Building Bazley's bound for ¹Ag, ³B₂u and ¹B₂u in Li₂⁴⁺ beside two charges −1/2 (60° rhombus, R = 0.8 bohr)

Two electrons move in the continuum around fixed point charges: X(1), Li(1), X(2) and Li(2) go round a rhombus of side R, whose angle at X(1) is 60°, where R = 0.8. In atomic units Ĥ = h₁ + h₂ + 1/r₁₂, with h = −∇²/2 + (1/2)/r_X(1) − 3/r_Li(1) + (1/2)/r_X(2) − 3/r_Li(2). Energies omit the Coulomb energy among the centres, −4·(3/2)/0.8 + 9/0.8 + (1/4)/1.386 ≈ 3.930. The point group is D2h, with X(1) at (0.69, 0, 0), Li(1) at (0, 0.40, 0), X(2) at (−0.69, 0, 0) and Li(2) at (0, −0.40, 0). In each of the sectors ¹Ag (totally symmetric), ³B₂u (transforming like y) and ¹B₂u, the levels are E₀ ≤ E₁ ≤ …, with each multiplet counted once. Which configurations carry the lower bound on E₀?

Bounds are rounded outwards (lower ones down, upper ones up). Gaps and percentages come from the printed numbers.

The states of h below −0.63 are counted by the eigenvalues above 1 of its Birman–Schwinger kernel. Expanding that in 2024 Sturmians, with a bound on the rest, shows that eigenvalue number 31 is at most 0.959, so there are only 30: 8×ag + 5×b₂u + 5×b₁u + 5×b₃u + 2×b₃g + 2×b₁g + 2×b₂g + au. Gaussian orbitals |i⟩ approximate those, and b₂u + b₃g + 2×ag + b₁g + b₁u + b₃u more, marked °, allow for correlation. Bounds on their residuals prove h ≥ Σ eᵢ|i⟩⟨i| − 0.63(1 − P), where P projects on all 37. These are the main ones used below, with their radius about the centre of |charge|, their mean inverse distance from each kind of centre (which shows where they sit) and their e:

orbital | √⟨r²⟩ | ⟨1/r_X(1)⟩ | ⟨1/r_Li(1)⟩ | e
1ag | 0.579 | 1.29 | 2.31 | −7.816
1b₂u | 0.770 | 1.10 | 2.14 | −5.087
2ag | 1.7 | 0.69 | 0.80 | −2.365
2b₂u | 2.2 | 0.54 | 0.69 | −1.741
3ag | 2.0 | 0.60 | 0.66 | −1.523
5ag | 3.5 | 0.38 | 0.41 | −1.143
3b₂u | 4.2 | 0.31 | 0.36 | −0.910
8ag | 5.9 | 0.23 | 0.25 | −0.674
6b₂u° | 1.7 | 0.94 | 2.25 | −0.033
9ag° | 1.7 | 1.00 | 1.64 | 0.064
10ag° | 1.9 | 1.00 | 2.12 | 0.407

Without repulsion a configuration has its bare energy, the sum of its e. A state with an electron outside P is only known to lie above −7.816 − 0.63 = −8.446, a ceiling on every bound from these orbitals. Bazley's projection restores part of the repulsion: by Cauchy–Schwarz, 1/r₁₂ is at least the operator that is (Q r₁₂ Q)⁻¹ on a set Q of configurations and 0 elsewhere, so that replacement lowers every level. A bound is set either by an eigenvalue of the matrix inside Q or by something left outside. Q starts from the lowest configuration. Each later step adds the lowest one outside if that holds the bound down, and otherwise the one that gains most at that step. The first few give a certificate: with their bare energies D on a diagonal and a rounded matrix M ≥ Q r₁₂ Q, completing squares in D + M⁻¹ − x leaves as many negative ones as there are eigenvalues below x. That is done with the exact M⁻¹ and shown rounded, without terms under 0.0005, and rounding M and x can leave it a little below the table's row for the same configurations. The conclusions use each table's last row, and not these short certificates.

¹Ag has 10·11/2 (ag⊗ag) + 6·7/2 (b₂u⊗b₂u) + 6·7/2 (b₁u⊗b₁u) + 6·7/2 (b₃u⊗b₃u) + 3·4/2 (b₃g⊗b₃g) + 3·4/2 (b₁g⊗b₁g) + 2·3/2 (b₂g⊗b₂g) + 1·2/2 (au⊗au) = 134 configurations. From above, 256 correlated Gaussians give −13.9614, which leaves 1.6706 to recover from bare (1ag)².

added to Q | its bare energy | bound set by | E₀ ≥ | recovered
(1ag)² | −7.816 − 7.816 = −15.632 | Q's matrix | −14.288 | 80.5%
(1b₂u)² | −5.087 − 5.087 = −10.174 | Q's matrix | −14.232 | 83.8%
1ag 2ag | −7.816 − 2.365 = −10.181 | Q's matrix | −14.203 | 85.5%
1ag 10ag° | −7.816 + 0.407 = −7.409 | Q's matrix | −14.183 | 86.7%
1ag 5ag | −7.816 − 1.143 = −8.959 | Q's matrix | −14.170 | 87.5%
1ag 8ag | −7.816 − 0.674 = −8.490 | Q's matrix | −14.157 | 88.3%
1ag 9ag° | −7.816 + 0.064 = −7.752 | Q's matrix | −14.147 | 88.9%
all 134 |  | Q's matrix | −14.061 | 94.0%

For the first three, with x = −14.206:

rows of M | rows of M⁻¹, to four decimals | diagonal of D + M⁻¹ − x
0.745  −0.191  −0.180 | 1.4455  0.2703  0.1404 | 0.0195
−0.191  0.973  0.093 | 0.2703  1.0838  −0.0311 | 5.1158
−0.180  0.093  1.674 | 0.1404  −0.0311  0.6142 | 4.6392

The quadratic form is about 5.116(v₂ + 0.053v₁ − 0.006v₃)² + 4.639(v₃ + 0.031v₁)² + 0.0009v₁². Outside Q nothing is below 1ag 3ag at −9.339, so E₀ ≥ −14.206, against the table's −14.203.

³B₂u has 10·6 (ag⊗b₂u) + 6·3 (b₁u⊗b₃g) + 6·3 (b₃u⊗b₁g) + 2·1 (b₂g⊗au) = 98 configurations. From above, 256 correlated Gaussians give −11.8453, which leaves 1.0577 to recover from bare 1ag 1b₂u.

added to Q | its bare energy | bound set by | E₀ ≥ | recovered
1ag 1b₂u | −7.816 − 5.087 = −12.903 | Q's matrix | −11.963 | 88.9%
1b₂u 2ag | −5.087 − 2.365 = −7.452 | Q's matrix | −11.948 | 90.3%
1b₂u 9ag° | −5.087 + 0.064 = −5.023 | Q's matrix | −11.933 | 91.7%
1ag 2b₂u | −7.816 − 1.741 = −9.557 | Q's matrix | −11.924 | 92.6%
1ag 6b₂u° | −7.816 − 0.033 = −7.849 | Q's matrix | −11.913 | 93.6%
1ag 3b₂u | −7.816 − 0.910 = −8.726 | Q's matrix | −11.905 | 94.4%
1b₂u 3ag | −5.087 − 1.523 = −6.610 | Q's matrix | −11.901 | 94.7%
all 98 |  | Q's matrix | −11.867 | 97.9%

For the first three, with x = −11.935:

rows of M | rows of M⁻¹, to four decimals | diagonal of D + M⁻¹ − x
1.064  −0.177  −0.159 | 0.9729  0.1012  0.1087 | 0.0049
−0.177  1.784  −0.076 | 0.1012  0.5723  0.0399 | 5.0553
−0.159  −0.076  1.494 | 0.1087  0.0399  0.6829 | 7.5949

The quadratic form is about 7.595(v₃ + 0.014v₁ + 0.005v₂)² + 5.055(v₂ + 0.020v₁)² + 0.0014v₁². Outside Q nothing is below 1ag 2b₂u at −9.557, so E₀ ≥ −11.935, against the table's −11.933.

¹B₂u has 10·6 (ag⊗b₂u) + 6·3 (b₁u⊗b₃g) + 6·3 (b₃u⊗b₁g) + 2·1 (b₂g⊗au) = 98 configurations. From above, 256 correlated Gaussians give −11.0458, which leaves 1.8572 to recover from bare 1ag 1b₂u.

added to Q | its bare energy | bound set by | E₀ ≥ | recovered
1ag 1b₂u | −7.816 − 5.087 = −12.903 | Q's matrix | −11.436 | 79.0%
1ag 2b₂u | −7.816 − 1.741 = −9.557 | Q's matrix | −11.403 | 80.8%
1ag 6b₂u° | −7.816 − 0.033 = −7.849 | Q's matrix | −11.355 | 83.4%
1ag 3b₂u | −7.816 − 0.910 = −8.726 | Q's matrix | −11.326 | 84.9%
1b₂u 10ag° | −5.087 + 0.407 = −4.680 | Q's matrix | −11.310 | 85.8%
1b₂u 9ag° | −5.087 + 0.064 = −5.023 | Q's matrix | −11.295 | 86.6%
1b₂u 2ag | −5.087 − 2.365 = −7.452 | Q's matrix | −11.285 | 87.1%
all 98 |  | Q's matrix | −11.199 | 91.8%

For the first three, with x = −11.359:

rows of M | rows of M⁻¹, to four decimals | diagonal of D + M⁻¹ − x
0.683  −0.201  −0.155 | 1.5709  0.1851  0.2304 | 0.0269
−0.201  2.103  −0.319 | 0.1851  0.5155  0.1471 | 2.3175
−0.155  −0.319  1.313 | 0.2304  0.1471  0.8246 | 4.3346

The quadratic form is about 4.335(v₃ + 0.053v₁ + 0.034v₂)² + 2.313(v₂ + 0.077v₁)² + 0.0011v₁². Outside Q nothing is below 1ag 3b₂u at −8.726, so E₀ ≥ −11.359, against the table's −11.355.

Taking out of the full Q every configuration with an orbital of one symmetry lowers the bounds by:

orbitals | ¹Ag | ³B₂u | ¹B₂u
ag | 1.571 (to bare (1ag)²) | 1.036 (to bare 1ag 1b₂u) | 1.704 (to bare 1ag 1b₂u)
b₂u | 0.089 | 1.036 (to bare 1ag 1b₂u) | 1.704 (to bare 1ag 1b₂u)
b₁u | 0.019 | 0.004 | 0.019
b₃u | 0.018 | 0.004 | 0.020
b₁g | 0.002 | 0.004 | 0.020
b₃g | 0.002 | 0.004 | 0.019
b₂g | under 0.001 | under 0.001 | under 0.001
au | under 0.001 | under 0.001 | under 0.001

The full bounds took 62 s. In the vector that attains each (uncertified), the slack comes from the projected repulsion and from replacing h by e. Those two parts reach from the unrounded bound up to that vector's own true energy, and so need not add up to the gap to the Gaussians' upper bound. That gap is also given relative to the ionization energy (the ion's ground energy, from a separate trial function, less this level's upper bound: −7.814 + 13.961 = 6.147 for ¹Ag, −7.814 + 11.845 = 4.031 for ³B₂u, −7.814 + 11.045 = 3.231 for ¹B₂u).

sector | leading weights | true − projected repulsion | ⟨h₁ + h₂⟩ − bare | gap
¹Ag | (1ag)² 0.989, (1b₂u)² 0.0048, 1ag 2ag 0.0029 | 1.6073 − 1.5059 = 0.1014 | 0.0086 | 0.0996 (1.6%)
³B₂u | 1ag 1b₂u 0.996, 1ag 2b₂u 0.0013, 1b₂u 2ag 0.00067 | 1.0326 − 1.0162 = 0.0164 | 0.0076 | 0.0217 (0.54%)
¹B₂u | 1ag 1b₂u 0.976, 1ag 2b₂u 0.012, 1ag 6b₂u° 0.0059 | 1.7476 − 1.6019 = 0.1457 | 0.0351 | 0.1532 (4.7%)